Anisotropic chiral Rabi model with a Stark term and a cross-Kerr term: lowest level of a sector

A doublet (σz = ±1, σ₊ = σ₋† = |↑⟩⟨↓|) couples to untruncated oscillators a and b. In units of a's quantum,
H = a†a + 0.5b†b + 0.5σz − 0.1σz a†a + 0.25a†a b†b + 1.5(aσ₊ + a†σ₋) + 0.6(b†σ₊ + bσ₋).
Enclose the lowest energy E among the states that H connects to |0,0,↓⟩ (no quanta in a, none in b).

Bounds, which may include a small safety margin, are rounded outwards (lower ones down, upper ones up). Gaps, misses and percentage errors come from the printed numbers.

aσ₊ annihilates |0,0,↓⟩, and b†σ₊ and a†σ₋ alternately generate |0,0,↓⟩, |0,1,↑⟩, |1,1,↓⟩, |1,2,↑⟩, |2,2,↓⟩, …. In this chain d(n) = ⟨n|H|n⟩ and β(n) = ⟨n−1|H|n⟩², counting sites from 0.
|j,j,↓⟩: d(2j) = j + 0.5j − 0.5 + 0.1j + 0.25j² = 0.25j² + 1.6j − 0.5, β(2j) = 2.25j.
|j,j+1,↑⟩: d(2j+1) = j + 0.5(j+1) + 0.5 − 0.1j + 0.25j(j+1) = 0.25j² + 1.65j + 1, β(2j+1) = 0.36(j+1).
Thus d = −0.5, 1, 1.35, 2.9, 3.7, 5.3, 6.55, 8.2, … and β = 0, 0.36, 2.25, 0.72, 4.5, 1.08, 6.75, 1.44, ….

For any weight q > 0, a link can lower the energy by at most qψ(n)² + (β/q)ψ(n−1)², by a completed square. So H ≥ diag R, with R(n) = d(n) − q(n) − β(n+1)/q(n+1) and q(0) = 0. The weights q(2j) = 2j and q(2j+1) = 0.9(j+1) give
R(2j) = 0.25j² + 1.6j − 0.5 − 2j − 0.4 = 0.25j² − 0.4j − 0.9,
R(2j+1) = 0.25j² + 1.65j + 1 − 0.9(j+1) − 1.125 = 0.25j² + 0.75j − 1.025.
So R = −0.9, −1.025, −1.05, −0.025, −0.7, … and E ≥ R(2) = −1.05.

Now keep sites 0 to 5 exact. For the tail, q(2j) = 2j and q(2j+1) = 1.25(j+1) give
R(2j) = 0.25j² + 1.6j − 0.5 − 2j − 0.288 = 0.25j² − 0.4j − 0.788,
R(2j+1) = 0.25j² + 1.65j + 1 − 1.25(j+1) − 1.125 = 0.25j² + 0.4j − 1.375.
Beyond site 5, R(n) ≥ R(6) = 0.262 ≥ x = −0.937, so there the pivots of H − x, eliminated inwards by p(n) = d(n) − x − β(n+1)/p(n+1), are at least q(n). From q(6) = 6, rounding down:
p(5): 6.237 − 6.75/6 → 5.112
p(4): 4.637 − 1.08/5.112 → 4.425
p(3): 3.837 − 4.5/4.425 → 2.82
p(2): 2.287 − 0.72/2.82 → 2.031
p(1): 1.937 − 2.25/2.031 → 0.829
p(0): 0.437 − 0.36/0.829 → 0.002
All are positive, so E ≥ −0.937. The state ψ = (50, −36, 27, −8, 4, −1) has Σψ² = 4606 and Σdψ² = −1250 + 1296 + 984.15 + 185.6 + 59.2 + 5.3 = 1280.25, and the links subtract 2(1800√0.36 + 972√2.25 + 216√0.72 + 32√4.5 + 4√1.08) ≥ 5586.6, so ⟨H⟩ ≤ (1280.25 − 5586.6)/4606 ≤ −0.934.

The coupling lowers the level by S = d(0) − E ≈ 0.435. Each row is a separate certificate, whose pivots keep more digits than the worked ones.
last site kept | lower (pivots) | upper (chain cut there) | gap/S | time
1 | −0.95 | −0.71 | 0.55 | 4 ms
2 | −0.941 | −0.899 | 0.097 | 3 ms
3 | −0.937 | −0.925 | 0.028 | 3 ms
5 | −0.93536 | −0.93523 | 3.0e-4 | 3 ms
6 | −0.9353312 | −0.9353267 | 1.0e-5 | 4 ms
8 | −0.9353293489 | −0.9353293414 | 1.7e-8 | 3 ms

The bound −1.05 misses by 26% of S, of which 91.0% is ⟨R⟩ − R(2) and 9.0% the dropped squares. Uncertified, ⟨a†a⟩ ≈ 0.177, ⟨b†b⟩ ≈ 0.476 and ⟨σz⟩ ≈ −0.401.

Second-order perturbation theory about site 0 gives −0.5 − 0.36/1.5 ≈ −0.740, which is too high by 45% of S. Fourth order adds (0.36/1.5²)(0.36/1.5 − 2.25/1.85) ≈ −0.156, and the sum, −0.896, is too high by 9.0% of S.

With the couplings scaled by λ, new round weights, and the miss and S taken from each row's upper bound:
λ | bound from the least R | E | its miss/S
0.25 | −0.51800 | [−0.51563, −0.51562] | 15%
0.5 | −0.57500 | [−0.57091, −0.57090] | 5.8%
1.5 | −2.000 | [−1.727, −1.726] | 22%
2 | −3.350 | [−2.746, −2.745] | 27%
3 | −6.55 | [−5.25, −5.24] | 28%